Delsarte–Yudin bounds for 30 axes on ℝP² with the double-Gaussian potential exp(−2.5r²) − 0.5 exp(−7.5r²)

N = 30 undirected axes in ℝ³ act as classical particles. Two at an angle θ have the distance r = sin θ. The energy E sums exp(−2.5r²) − 0.5 exp(−7.5r²) over all 435 pairs, and E₀ is its minimum. Particles may coincide.

Bounds, including those on the energy's second difference in N, are rounded outwards (lower ones down, upper ones up). Gaps and the slack on the trial come from the printed bounds.

Write exp(−2.5r²) − 0.5 exp(−7.5r²) as f(t), with t = cos²θ. The zonal polynomials of ℝP² are P₁ = (3t − 1)/2, P₂ = (35t² − 30t + 3)/8, P₃ = (231t³ − 315t² + 105t − 5)/16, P₄ = (6435t⁴ − 12012t³ + 6930t² − 1260t + 35)/128, P₅ = (46189t⁵ − 109395t⁴ + 90090t³ − 30030t² + 3465t − 63)/256, … By the addition theorem, each structure factor S_k = 1 + (1/15) Σ_pairs P_k(t) is a sum of squares. For h = Σ c_k P_k,
E = 450 c₀ − 15 h(1) + Σ_pairs (f − h) + 15 Σ_(k≥1) c_k S_k,
so E₀ ≥ 450 c₀ − 15 h(1) if h ≤ f and c₁, c₂, … ≥ 0. Numerically f = 0.220 + 0.334 P₁ + 0.0577 P₂ − 0.0464 P₃ − 0.0391 P₄ − 0.0177 P₅ − 0.00602 P₆ + … The negative P₃ term rules out h = f.

Linear programs find h, and interval arithmetic proves h ≤ f. The dual optimum (uncertified) gives a particle w partners at each contact point t, and its first negative S_k shows the least degree worth trying next.
degree | t (w) with w ≥ 0.01 | f(t) | lower bound | next S_k ≤ −0.002 (k ≤ 30) | seconds
1 | 0.31 (29) | 0.175 | 76.33 | S₂ = −9.7 | 0.06
2 | 0.2 (25), 1 (4) | 0.134, 0.5 | 80.285965 | – | 0.04

The best of 300 descents puts the particles on 6 sites, to within r = 0.02: 6 sites holding 5. Pairs of sites lie at t = 1/5 (×15). Its S_k start 0, 0, 13, 0, 4.0, 10. Its verified energy gives 80.285965 ≤ E₀ ≤ 80.285966. Random positions average 95.69, so the correlation energy (the amount that the upper bound saves) is 15.40. Relative to the correlation energy, the gap is 26% at degree 1 and under 0.0001% at 2.

A short certificate is exactly
h = 0.195079 + 0.26825 P₁ + 0.03667 P₂,
with h ≤ f proved on 10 subintervals. It has h(1) = 0.499999 against f(1) = 0.5, so E₀ ≥ 80.285565. Its slack on the trial is 0.000401. From unrounded values, the S_k supply under 0.1% of that. The table shares out the rest, assigning the trial's pairs to the nearest local minimum of f − h.
t | P₁, P₂ | f | h | pairs | share of slack
0.2 | −0.2, −0.2 | 0.134096 | 0.134095 | 375 | 85.0%
1 | 1, 1 | 0.500000 | 0.499999 | 60 | 15.0%

The same h gives E₀ ≥ 0.0975395N² − 0.2499995N for every N.
N | lower | trial's sites × occupancy | upper
28 | 69.470 | 4×5 + 2×4 | 69.635
29 | 74.780 | 5×5 + 1×4 | 74.883
30 | 80.285565 | 6×5 | 80.285966
31 | 85.985 | 1×6 + 5×5 | 86.092
32 | 91.880 | 2×6 + 4×5 | 92.049
With the best bounds for 30, this puts E₀(31) − 2E₀(30) + E₀(29) between 0.19 and 0.41.

Must particles come close? If all pairs have r ≥ r₀, h ≤ f is only needed there, and degree 30 gives E ≥ 80.3364 for r₀ = 0.02. That exceeds the upper bound, so every ground state has a pair with r < 0.02.